Density-matrix conditions for an acyclic C₁₁H₁₃ non-Kekulé triradical in the Hubbard model

The molecule is C₁₁H₁₃, with the SMILES [CH2]C(=C)C(C=CC=C)=C([CH2])[CH2]. Its 11 carbons, numbered in that order, have one π orbital each, and the 10 bonds are 1–2–3, 4–5–6–7–8, 9–10, 2–4, 4–9 and 9–11. The Hamiltonian is H = −t Σ hᵢⱼ + U Σ nᵢ↑nᵢ↓, where hᵢⱼ = Σσ (c†ᵢσ cⱼσ + h.c.) hops along a bond. Here t = 1 and U = 8, so energies are in units of t.

We bound E₀, the lowest energy of this finite lattice model with 11 π electrons and any spin, by minimizing ⟨H⟩ under conditions that every two-electron density matrix obeys. The dual solutions are verified in interval arithmetic.

Bounds are rounded outwards (lower ones down, upper ones up, after a tiny safety margin that can shift even round values). Gaps, gains and their percentages come from the printed numbers.

The Hückel levels are ±2.194, ±1.590, ±1.414, ±0.811 and 0 (three times), so 11 free electrons leave an open shell, with three in the three orbitals at 0. The best determinant found, with Sᶻ = 3/2, gives E₀ ≤ −2.453 and a Lanczos vector of spin 3/2 over 213,444 determinants gives E₀ ≤ −3.190, a correlation energy of 0.737.

Averaged over spin rotations and the eight permutations of the atoms that preserve H, the one- and two-electron density matrices have 1130 distinct entries, which fix ⟨H⟩ and are tied by ⟨Σnᵢ⟩ = 11 and ⟨c†c(Σnᵢ − 11)⟩ = 0. Condition D asks for ⟨A†A⟩ ≥ 0 for every combination A of products cc, which gives blocks of 66 singlet and 55 triplet pairs. Alone, it lets all 55 electron pairs take the ground state of two electrons with the one-body terms divided by 10. That energy is at least −0.3858 for a singlet and −0.3785 for a triplet, so E₀ ≥ 55×(−0.3858) = −21.2190. This puts 8.96 electrons in one orbital.

Q does the same for c†c†, and G for c†c less a constant, with 121 charge and 121 spin operators. T1 and T2 ask for ⟨A†A + AA†⟩ ≥ 0 with A made of ccc or of c†cc, in which three-electron terms cancel. Here their terms lie on at most two atoms or on one of the 12 connected triples. Symmetry splits the blocks further.

conditions | largest block | seconds | E₀ ≥ | gap/correlation energy
DQ | 33 | 1.4 | −6.743 | 482%
DG | 55 | 4.8 | −3.776 | 80%
DQG | 55 | 5.4 | −3.734 | 74%
DQG + T1 | 60 | 7.7 | −3.518 | 45%
DQG + T2 terms within a bond | 55 | 6.8 | −3.680 | 66%
DQG + T2 terms on any two atoms | 151 | 9.7 | −3.360 | 23%
DQG + T1 + T2 | 187 | 15 | −3.294 | 14%
DQG at Sᶻ = ½, without the spin average | 109 | 55 | −3.720 | 72%

The optima found violate the missing conditions by these lowest eigenvalues, for A with a unit vector of coefficients over distinct products of spin orbitals.

optimum | Q (singlet, triplet) | G (charge, spin) | T1 (spin ½, 3/2) | T2 (spin ½, 3/2)
D | −4.1, −4.1 | −14, −40 | −3.4, −2.5 | −21, −20
DQ | imposed | −1.1, −0.96 | −0.21, −0.11 | −1.1, −1.2
DG | −0.057, −0.015 | imposed | −0.037, −0.042 | −0.088, −0.091
DQG | imposed | imposed | −0.027, −0.035 | −0.094, −0.094
DQG + T1 | imposed | imposed | imposed | −0.087, −0.078

A most violated T2 operator at the DQG optimum has 12%, 85% and 3% of its weight on one, two and three atoms. Of the 0.440 that T1 and T2 gain together, T1 alone brings 49% and T2 within bonds 12%. Taking one block out of DQG lowers its unrounded bound by 0.396 for G's spin block, 0.154 for G's charge block, 0.040 for D's singlets and 0.040 for Q's singlets, and by under 0.001 for D's triplets or Q's triplets. Some of the uncertified optimal moments compare with the symmetry-averaged trial state's as follows.

moment | DQ | DQG | all five | trial state
⟨n₁↑n₁↓⟩ | 0.020 | 0.021 | 0.020 | 0.019
⟨n₂↑n₂↓⟩ | 0.036 | 0.048 | 0.052 | 0.049
⟨n₄↑n₄↓⟩ | 0.028 | 0.045 | 0.049 | 0.045
⟨n₅↑n₅↓⟩ | 0.032 | 0.040 | 0.040 | 0.038
⟨n₆↑n₆↓⟩ | 0.026 | 0.037 | 0.037 | 0.035
⟨h₁₂⟩ | 0.994 | 0.663 | 0.635 | 0.630
⟨h₂₄⟩ | 0.556 | 0.584 | 0.544 | 0.476
⟨h₄₅⟩ | 0.981 | 0.673 | 0.643 | 0.579
⟨h₅₆⟩ | 0.986 | 0.719 | 0.688 | 0.684
⟨h₆₇⟩ | 0.762 | 0.650 | 0.566 | 0.510
⟨S₁·S₂⟩ | −1.211 | −0.450 | −0.409 | −0.411
⟨S₂·S₄⟩ | −0.426 | −0.297 | −0.263 | −0.238
⟨S₄·S₅⟩ | −1.136 | −0.402 | −0.375 | −0.348
⟨S₅·S₆⟩ | −1.160 | −0.483 | −0.437 | −0.464
natural occupation 5 | 1.000 | 1.000 | 1.000 | 1.000
natural occupation 6 | 1.000 | 1.000 | 1.000 | 1.000
natural occupation 7 | 1.000 | 1.000 | 0.999 | 1.000

As U varies, the first three rungs give these lower bounds.

U | best determinant | trial spin | E₀ ≤ | DQ | DG | DQG | last gap/correlation energy
−4 | −25.469 | 1/2 | −26.738 | −220.001 | −28.086 | −27.980 | 98%
1 | −9.678 | 3/2 | −9.829 | −10.463 | −9.917 | −9.899 | 46%
2 | −7.524 | 3/2 | −8.040 | −9.525 | −8.293 | −8.247 | 40%
4 | −4.630 | 3/2 | −5.547 | −8.268 | −6.050 | −5.985 | 48%
8 | −2.453 | 3/2 | −3.190 | −6.743 | −3.776 | −3.734 | 74%
16 | −1.244 | 3/2 | −1.664 | −5.081 | −2.104 | −2.090 | 101%